A particle in a nonomino with one partition

A · B ·
C D E F
G H I ·

A to I are unit squares. A wall of zero thickness stands between G and H. Bound the lowest eigenvalue λ of the continuum −∇² in the lettered region, with ψ = 0 on its walls. How much does λ rise when one square is removed?

Bounds, including those on each rise, are rounded outwards (lower ones down, upper ones up). Gaps and rises come from the printed bounds.

Enlarging the region lowers λ, so the enclosing 4×3 box gives λ ≥ π²(1/16 + 1/9) ≥ 1.713. Rounding it into a disc of the same area 9 also lowers it (Faber–Krahn), so λ ≥ 2.4048²π/9 ≥ 2.018. Along a wall-to-wall chord of length ℓ, the kinetic energy is at least π²/ℓ² per unit probability. Summed over the axis-parallel chords through a point, 1/ℓ² is 1/16 + 1/9 = 25/144 in C and E; 1/16 + 1/4 = 5/16 in D; 1/9 + 1/4 = 13/36 in I; 1/4 + 1/4 = 1/2 in H; 1/16 + 1 = 17/16 in F; 1/9 + 1 = 10/9 in A, B and G. So λ ≥ 25π²/144 ≥ 1.713.

The inscribed 2×2 rectangle DEHI gives λ ≤ π²/2 ≤ 4.935. A better trial state mixes the normalized ground states of three rectangles, each extended by zero: u₁ on DEHI (2×2, level 4.935), u₂ on CDEF (4×1, level 10.49) and u₃ on BEI (1×3, level 10.97). Where they overlap, (∫uᵢuⱼ, ∫∇uᵢ·∇uⱼ) is (0.509, 1.58) for u₁u₂; (0.486, 1.74) for u₁u₃; (0.415, 0.712) for u₂u₃. These are rounded to the safe side, and ψ = 10u₁ + 2u₂ + u₃ has ∫ψ² ≥ 136.74 and ∫|∇ψ|² ≤ 647.278, so λ ≤ 4.734.

Hersch's method gives each shared edge its own number p, and adds p∫ψ² over that edge to the energy on one side and −p∫ψ² on the other, which changes nothing in total. Each square then separates into intervals with these Robin coefficients at their ends (∞ at walls), and λ is at least the lowest square's level. The table gives each interval's two coefficients and its ground state, with rounded constants and coordinates measured within the square, and adds up the exact levels, each rounded down.

square | x ends: ground state | y ends: ground state | level ≥
A | (∞, ∞): sin(πx) | (−2.5, ∞): sinh(2.46(1−y)) | 9.86 − 6.08 = 3.78
B | (∞, ∞): sin(πx) | (−2.5, ∞): sinh(2.46(1−y)) | 9.86 − 6.08 = 3.78
C | (∞, −0.9): sin(0.542x) | (2.5, 2.5): cos(1.86y − 0.93) | 0.29 + 3.46 = 3.75
D | (0.9, −0.4): sin(0.346x + 0.37) | (0.6, ∞): sin(1.88(1−y)) | 0.11 + 3.53 = 3.64
E | (0.4, 2.5): sin(1.36(1−x) + 0.50) | (0.4, 2.5): sin(1.36(1−y) + 0.50) | 1.84 + 1.84 = 3.68
F | (−2.5, ∞): sinh(2.46(1−x)) | (∞, ∞): sin(πy) | −6.08 + 9.86 = 3.78
G | (∞, ∞): sin(πx) | (∞, −2.5): sinh(2.46y) | 9.86 − 6.08 = 3.78
H | (∞, 0.1): sin(1.63x) | (∞, −0.6): sin(1.05y) | 2.66 + 1.10 = 3.76
I | (−0.1, ∞): sin(1.50(1−x)) | (∞, −0.4): sin(1.26y) | 2.26 + 1.59 = 3.85

Hence λ ≥ 3.64, set by D. Subdividing tightens this. Each row below uses the optimal p on its grid for the lower bound, and Rayleigh–Ritz with piecewise biquadratic functions for the upper one. Graded parts grow as 1:3:5:… from both ends.

parts per side | numbers p | functions | lower | upper | gap/upper | time
1 | 9 | 19 | 3.73 | 4.25 | 12% | 8 ms
2 equal | 54 | 109 | 3.85 | 4.18 | 7.9% | 10 ms
4 equal | 252 | 505 | 3.98 | 4.15 | 4.1% | 30 ms
8 equal | 1080 | 2161 | 4.052 | 4.131 | 1.9% | 0.1 s
8 graded | 1080 | 2161 | 4.086 | 4.123 | 0.90% | 0.1 s
16 graded | 4464 | 8929 | 4.109 | 4.121 | 0.29% | 0.6 s

The certificate's 3.64 closes 77% of the gap between Faber–Krahn's 2.018 and the upper bound 4.121.

Removing a square can only raise λ. The same method encloses the new level, here for six of the squares, favouring the well-occupied ones, beside the (uncertified) probability that each held before. Rises are measured from [4.109, 4.121].

removed | probability | lower | upper | rise
B | 1.3% | 4.416 | 4.430 | 7.1% to 7.9%
D, which cuts off ACG | 26% | 7.729 | 7.771 | 87% to 90%
E, which cuts off B and F | 34% | 7.202 | 7.269 | 74% to 77%
G | 0.1% | 4.148 | 4.163 | 0.65% to 1.4%
H | 17% | 6.536 | 6.577 | 58% to 61%
I | 18% | 6.688 | 6.748 | 62% to 65%